An off-centre donor in a parabolic dot

The confinement has ω_x = 2, ω_y = 2 and ω_z = 4. In effective atomic units and without spin, H = ½p² + 2(x − 1)² + 2y² + 8z² − 1/r. Enclose E, the lowest level with odd parity under y → −y and odd parity under z → −z, in the 3D continuum.

Bounds, including intermediate ones, are rounded outwards (lower ones down, upper ones up), and each ε up to which W ≥ 0 is proved is rounded down. Gaps and percentages come from the printed numbers.

Expanded, H = H₀ − 1/r with H₀ = ½p² + 2ρ² + 8z² − 4x + 2, where ρ² = x² + y². Its normal modes have Ω = 2 along x; Ω = 2 along y, with one quantum of 2 for the odd parity; Ω = 4 along z, with one quantum of 4 for the odd parity. So its spectrum in the sector starts at E₀ = 10.

Dropping the harmonic terms leaves the Coulomb level n = 3, so E ≥ −1/18. Giving 0.05p² to the attraction puts its level n = 3 at −(1/18)/0.1. Then H₀ − 0.05p² starts at 10·√0.9 ≥ 9.4868. Together, E ≥ 8.9312. From above, the trial function r² e^(−λr) with nℓ, abs(m) = 3d, 1 has ⟨H⟩ = 0.5λ² − (1/3)λ + 2 + 64/λ², and λ = 3.5 gives E ≤ 12.1829.

To prove E ≥ ε, show that H − ε has no negative eigenvalue. For a share t of the kinetic energy, write H − ε = [t(p² + λ²)/2 − 1/r] + W. The bracket is diagonal in the Sturmians, which are Coulomb functions with the common exponent λ and ⟨1/r⟩ = 1. Its entries are tλn − 1, with n = radial nodes + ℓ + 1, so only the first few are negative. If W ≥ 0, then W ≥ WP(PWP)⁻¹PW for any projector P (Aronszajn), and with P on a few Sturmians that leaves a finite matrix. For one function φ, with w = ⟨s, Wφ⟩ on each Sturmian s, the determinant changes sign, so that one negative eigenvalue is lifted, if ⟨φ, Wφ⟩ + Σw²/(tλn − 1) < 0. Sturmians left out of a table have w = 0.

Take t = 0.069, λ = 4 and ε = 9.09. Then H₀ − 0.0345p² starts at 10·√0.931 ≥ 9.6488. That is at least ε + tλ²/2 = 9.642, so W ≥ 0. For the single Sturmian φ with nℓ, abs(m) = 3d, 1,
  Wφ = [11.172/r − 15.09 + 2ρ² + 8z² − 4x]φ.
The table has each operator's element between s and φ at λ = 1. By scaling, w is their sum with the weights −15.09/4 = −3.7725, 2/4³ = 0.03125, 8/4³ = 0.125 and −4/4² = −0.25, plus 11.172 for s = φ.
s (nℓ, abs(m)) | overlap | ρ² | z² | x | w | tλn − 1 | w²/(tλn − 1)
3d, 1 | 3 | 24 | 18 | 0 | 2.855 | −0.172 | −47.39
4d, 1 | −√6/2 | −12√6 | −9√6 | 0 | 0.9461 | 0.104 | 8.607
4f, 2 | 0 | 0 | 0 | −2√6 | 1.225 | 0.104 | 14.43
5d, 1 | 0 | 24√21/7 | 18√21/7 | 0 | 1.964 | 0.38 | 10.15
5f, 2 | 0 | 0 | 0 | √3 | −0.4330 | 0.38 | 0.4934
5g, 1 | 0 | −30√14/7 | 30√14/7 | 0 | 1.503 | 0.38 | 5.945
6d, 1 | 0 | −6√14/7 | −9√14/14 | 0 | −0.4009 | 0.656 | 0.2450
6g, 1 | 0 | 6√35/7 | −6√35/7 | 0 | −0.4754 | 0.656 | 0.3445
The last column and ⟨φ, Wφ⟩ = 2.855 add up to −4.3 < 0. That lifts the bracket's only negative entry, so E ≥ 9.09.

Now P takes all Sturmians with n ≤ N. The upper bound is Rayleigh–Ritz's in the same shells, with its own λ, and both are checked in interval arithmetic.
N | functions | λ | t | lower | upper | gap/binding | seconds, given λ
3 | 1 | 4 | 0.069 | 9.09 | 12.2 | 4.1 | 0.04
4 | 3 | 5 | 0.049 | 9.13 | 11.2 | 2.8 | 0.01
5 | 7 | 4 | 0.062 | 9.18 | 10.22 | 1.4 | 0.02
7 | 22 | 5 | 0.0438 | 9.231 | 9.51 | 0.37 | 0.03
9 | 50 | 5 | 0.043 | 9.2451 | 9.299 | 0.072 | 0.06
12 | 125 | 6 | 0.03261 | 9.24854 | 9.2517 | 0.0042 | 0.3
16 | 308 | 8 | 0.02029 | 9.248750 | 9.248853 | 1.4e-4 | 2
19 | 525 | 8 | 0.02028 | 9.248769 | 9.248815 | 6.1e-5 | 5
The binding energy obeys 0.751185 ≤ E₀ − E ≤ 0.751231, and relative gaps use its lower end. The earlier lower bounds fall short of the best upper one by 1240% (free atom), 42% (shared kinetic energy) and 21% (one-function projection).

Keeping only the lowest angular momenta, at N = 16 and the same λ, with t searched afresh:
max ℓ | its weight in ψ at N = 19 (uncertified) | lower | upper
2 | 0.3628 | 8.81 | 11.6
3 | 0.3056 | 9.03 | 10.7
4 | 0.1878 | 9.181 | 9.98
5 | 0.0871 | 9.222 | 9.63
6 | 0.0361 | 9.239 | 9.43

At N = 16 and λ = 8, a small t leaves more Sturmians with tλn < 1, and a large t makes W ≥ 0 fail sooner:
t | 1/(tλ) | W ≥ 0 is proved up to ε = | lower
0.002 | 62.5 | 9.9259 | none found
0.005 | 25.0 | 9.8149 | none found
0.01 | 12.5 | 9.6298 | 9.236
0.02029 | 6.16 | 9.24875 | 9.248750
0.04 | 3.13 | 8.5179 | 8.517

The best Ritz function's moments (uncertified), with the first trial's in brackets, are ⟨1/r⟩ ≈ 0.773 (1.17), ⟨x²⟩ ≈ 1.08 (0.163), ⟨y²⟩ ≈ 0.716 (0.490), ⟨z²⟩ ≈ 0.370 (0.490) and ⟨x⟩ ≈ 0.911 (0).

Other levels, bounded the same way:
sector | level | lower | upper | level − E ≥ | ≤
even in y, even in z | 1 | 2.82402 | 2.82406 | −6.42480 | −6.42470
even in y, odd in z | 1 | 7.08314 | 7.08331 | −2.16568 | −2.16545
odd in y, even in z | 1 | 5.16481 | 5.16484 | −4.08401 | −4.08392

Varying the offset, which leaves E₀ the same:
offset | binding at least | at most
0.1 | 0.98434 | 0.98436
0.6 | 0.88699 | 0.88705
1 | 0.75118 | 0.75124
1.3 | 0.64830 | 0.64869